Freezing one spin at a time: a lower bound for an 11-site piece of the triangular lattice in the Hubbard model

The sites, with one orbital each, lie on a triangular grid:

   1   2   3
 4   5   6   7
       8   9  10
            11

The 20 nearest-neighbour bonds are 1–2–3, 4–5–6–7, 8–9–10–11, 1–4, 1–5, 2–5, 2–6, 3–6, 3–7, 5–8, 6–8, 6–9, 7–9, 7–10 and 9–11. The Hamiltonian is H = −t Σ hᵢⱼ + U Σ nᵢ↑nᵢ↓, where hᵢⱼ = Σσ (c†ᵢσ cⱼσ + h.c.) hops along a bond. Here t = −1 and U = 6, so energies are in units of |t|.

We bound E₀, the lowest energy of this finite lattice model with 10 electrons, from below using only 11×11 matrices.

Bounds are rounded outwards (lower ones down, upper ones up), unless marked “about”. Gaps and percentages come from the printed numbers.

The one-electron levels are −2.198, −2, −1.562, −1.302, −1, −0.749, 0, 0.854, 1.350, 2.562 and 4.045, so 10 free electrons close a shell below a gap of 0.251. Minimizing the one-body part and the interaction separately gives about −16.12. From above, the best determinant found, with Sᶻ = 1, gives −6.259 and a Lanczos vector of spin 0 over 213,444 determinants gives E₀ ≤ −7.686, a correlation energy of 1.427.

Every multiplet has a state with five electrons of each spin. Write H = H↑ + H↓, where H↑ has the up spins' one-body terms and half of the interaction. The down electrons don't move in H↑ (a Falicov–Kimball model), so its minimum is found by freezing them on five sites, raising those by 3, and filling the lowest five levels. H↓ has the same minimum. There are 462 patterns, in 242 symmetry classes, and all were bounded in interval arithmetic in <0.01 s. These are the lowest eight and the highest two. A bond is cut if just one of its ends holds a frozen electron.

frozen on | equivalent patterns | bonds cut | moving electrons there | energy ≥
{1, 3, 4, 7, 11} | 2 | 10 | 0.51 | −5.0639
{2, 3, 4, 8, 11} | 2 | 12 | 0.54 | −5.0628
{1, 4, 7, 8, 11} | 2 | 12 | 0.54 | −5.0422
{1, 4, 8, 10, 11} | 1 | 9 | 0.44 | −5.0067
{1, 2, 4, 8, 11} | 2 | 10 | 0.48 | −4.9969
{1, 3, 4, 10, 11} | 1 | 9 | 0.45 | −4.9844
{2, 3, 4, 7, 11} | 1 | 11 | 0.56 | −4.9677
{1, 3, 4, 8, 11} | 2 | 11 | 0.56 | −4.9058
{3, 5, 6, 8, 9} | 1 | 10 | 0.59 | −3.5091
{2, 5, 6, 8, 9} | 2 | 9 | 0.60 | −3.4996

With {1, 3, 4, 7, 11} frozen, the filled levels are −1.909, −1.662, −0.931, −0.464 and −0.098, and the next is 1.835. Before rounding, the filled levels add up to the table's first energy, so E₀ ≥ 2×(−5.0639) = −10.1278. That closes 71% of the distance from −16.12 to the upper bound and leaves 171% of the correlation energy.

Nothing yet makes the frozen and the moving electrons share one density, as the two spins do at Sᶻ = 0 in any multiplet. Adding Σ wᵢ(nᵢ↑ − nᵢ↓) to H↑ and subtracting it from H↓ leaves H unchanged, and keeps the halves mirror images. A moving electron now pays wᵢ and a frozen one −wᵢ. The table gives mean densities per spin and site for the pattern above, each rounded on its own, and tuned values of w, with w₁ = 0.

equivalent sites | frozen | moving | trial state | w
1, 10 | 1/2 | 0.47 | 0.47 | 0
2, 7 | 1/2 | 0.48 | 0.43 | 0.06
3 | 1 | 0.11 | 0.43 | −0.01
4, 11 | 1 | 0.08 | 0.48 | −0.09
5, 9 | 0 | 0.75 | 0.45 | 0.12
6 | 0 | 0.69 | 0.45 | 0.15
8 | 0 | 0.65 | 0.45 | −0.04

lowest patterns now | bonds cut | filled levels' sum ≥ | Σw over the pattern | energy ≥
{2, 3, 4, 7, 11} | 11 | −4.7138 | −0.07 | −4.6438
{2, 3, 4, 6, 8} | 10 | −4.5730 | 0.07 | −4.6430
{1, 3, 4, 7, 11} | 10 | −4.7678 | −0.13 | −4.6378
{1, 2, 5, 7, 8} | 11 | −4.4377 | 0.2 | −4.6377
{2, 4, 5, 6, 7} | 11 | −4.3297 | 0.3 | −4.6297
{1, 2, 5, 6, 7} | 10 | −4.2338 | 0.39 | −4.6238

So E₀ ≥ 2×(−4.6438) = −9.2876, and the gap shrinks by 34%, to 112% of the correlation energy. For other U and electron numbers N the same steps give:

U | N | a lowest pattern at w = 0 | bonds cut | E₀ ≥ | with tuned w | E₀ ≤ (determinant)
−4 | 10 | {1, 5, 6, 9, 10} | 14 | −29.865 | −29.090 | −27.390
0.5 | 10 | {2, 3, 4, 7, 11} | 11 | −15.348 | −14.958 | −14.878
2 | 10 | {2, 3, 4, 7, 11} | 11 | −13.325 | −12.509 | −11.541
4 | 10 | {2, 3, 4, 8, 11} | 12 | −11.421 | −10.495 | −7.945
8 | 10 | {1, 4, 8, 10, 11} | 9 | −9.294 | −8.489 | −5.439
16 | 10 | {1, 4, 8, 10, 11} | 9 | −7.988 | −7.173 | −4.402
6 | 4 | {4, 11} | 4 | −8.148 | −7.690 | −7.061
6 | 6 | {1, 3, 4} | 6 | −10.572 | −9.945 | −8.810
6 | 8 | {1, 4, 10, 11} | 6 | −12.237 | −10.975 | −8.517
6 | 12 | {2, 4, 5, 7, 8, 11} | 14 | −4.447 | −4.038 | −1.331
6 | 14 | {1, 3, 5, 6, 8, 9, 10} | 12 | 4.675 | 5.250 | 7.820
6 | 16 | {1, 2, 3, 5, 6, 7, 8, 9} | 5 | 16.042 | 16.541 | 18.538